Sharing the kinetic energy among the terms of the potential 10 ln r + r⁴

In the continuum in three dimensions, H = −∇² + V(r) (ħ = 1, mass ½), with V(r) = 10 ln r + r⁴. Bound the lowest level E for ℓ = 0, ℓ = 2 and ℓ = 4 by splitting H into two one-term problems. Errors, in brackets, are relative to the kinetic energy.

Bounds are rounded outwards (lower ones down, upper ones up), and the scaled levels ε are rounded down. Errors come from the printed numbers.

Give each term a share x of T = −∇². The lowest level of a sum is at least the sum of the lowest levels, which by scaling are 10[ε − ½ ln(10/x)] for 10 ln r and x^(2/3) ε for r⁴. Each ε is the level for coefficients of unit size. It depends on λ, where the centrifugal term is (λ² − ¼)/r². Validated node counts bound ε from below. The best shares make ⟨T⟩ equal in the pieces' own ground states. Next, λ²/r² can have its own shares y, so that a piece's kinetic part is proportional to x(−d²/dr² − 1/(4r²)) + yλ²/r², and its own λ is λ√(y/x). The best y make the pieces agree on ⟨1/r²⟩ too. Moments are uncertified, as is a piece's slack, which is its energy in the true state minus its lowest level. Errors are measured from the middle of the true level's interval.

For ℓ = 0, λ = 0.5, and the true level has −0.69869 < E < −0.69868, ⟨T⟩ ≈ 5.63 and ⟨1/r²⟩ ≈ 8.86. With ε = 1.04433 and 3.79967, equal shares give −4.535 + 2.394, or E ≥ −2.15 (26%), and ⟨T⟩ ≈ 10.0 and 3.19. Shares 0.904 and 0.096 give −1.5743 + 0.7966, or E ≥ −0.778 (1.4%), with ⟨T⟩ ≈ 5.53 and 5.53, and ⟨1/r²⟩ ≈ 8.99 and 6.68. With both kinds of share:
term | x | y | own λ | ε | level | ⟨1/r²⟩ | share of slack
10 ln r | 0.87 | 0.9431 | 0.52058 | 1.06092 | −1.6000 | 8.83 | 25%
r⁴ | 0.13 | 0.0569 | 0.33079 | 3.29044 | 0.8444 | 8.83 | 75%
This sums to E ≥ −0.756 (1.0%), so y removes 28% of the error. The radial function exp(−½(r/b)²) has ⟨H⟩ ≈ 1.5/b² + 0.18245 + 10 ln b + 3.75b⁴. At b = 0.52 that is 5.547 − 6.357 + 0.274, so E ≤ −0.53 (3.0%). The radial function exp(−½(r/b)^1.5) has ⟨H⟩ ≈ 0.846324/b² + 2.818562 + 10 ln b + 14.7114b⁴. At b = 0.387 that is 5.65086 − 6.67474 + 0.32999, so E ≤ −0.6938 (0.087%).

For ℓ = 2, λ = 2.5, and the true level has 12.15017 < E < 12.15018, ⟨T⟩ ≈ 9.40 and ⟨1/r²⟩ ≈ 1.09. With ε = 2.0133 and 10.8424, equal shares give 5.154 + 6.830, or E ≥ 11.98 (1.8%), and ⟨T⟩ ≈ 10.0 and 9.11. Shares 0.536 and 0.464 give 5.502 + 6.498, or E ≥ 12.00 (1.6%), with ⟨T⟩ ≈ 9.33 and 9.34, and ⟨1/r²⟩ ≈ 1.16 and 1.01. With both kinds of share:
term | x | y | own λ | ε | level | ⟨1/r²⟩
10 ln r | 0.35 | 0.6 | 3.2733 | 2.22883 | 5.52626 | 1.09
r⁴ | 0.65 | 0.4 | 1.9612 | 8.78322 | 6.59067 | 1.10
This sums to E ≥ 12.116 (0.36%), so y removes 77% of the error. The radial function r² exp(−½(r/b)^1.9) has ⟨H⟩ ≈ 3.08436/b² + 6.117086 + 10 ln b + 20.5466b⁴. At b = 0.572 that is 9.42699 + 0.53092 + 2.19950, so E ≤ 12.1575 (0.078%).

For ℓ = 4, λ = 4.5, and the true level has 22.82821 < E < 22.82822, ⟨T⟩ ≈ 14.8 and ⟨1/r²⟩ ≈ 0.593. With ε = 2.49711 and 19.3012, equal shares give 9.992 + 12.159, or E ≥ 22.15 (4.6%), and ⟨T⟩ ≈ 10.0 and 16.2. Shares 0.339 and 0.661 give 8.049 + 14.646, or E ≥ 22.69 (0.93%), with ⟨T⟩ ≈ 14.7 and 14.8, and ⟨1/r²⟩ ≈ 0.629 and 0.576. With both kinds of share:
term | x | y | own λ | ε | level | ⟨1/r²⟩
10 ln r | 0.17 | 0.376 | 6.6924 | 2.84824 | 8.1097 | 0.594
r⁴ | 0.83 | 0.624 | 3.9018 | 16.649 | 14.7042 | 0.593
This sums to E ≥ 22.813 (0.10%), so y removes 89% of the error. The radial function r⁴ exp(−½(r/b)^2.1) has ⟨H⟩ ≈ 6.2776223/b² + 7.41656 + 10 ln b + 27.2629b⁴. At b = 0.651 that is 14.81267 + 3.12410 + 4.89662, so E ≤ 22.8334 (0.035%).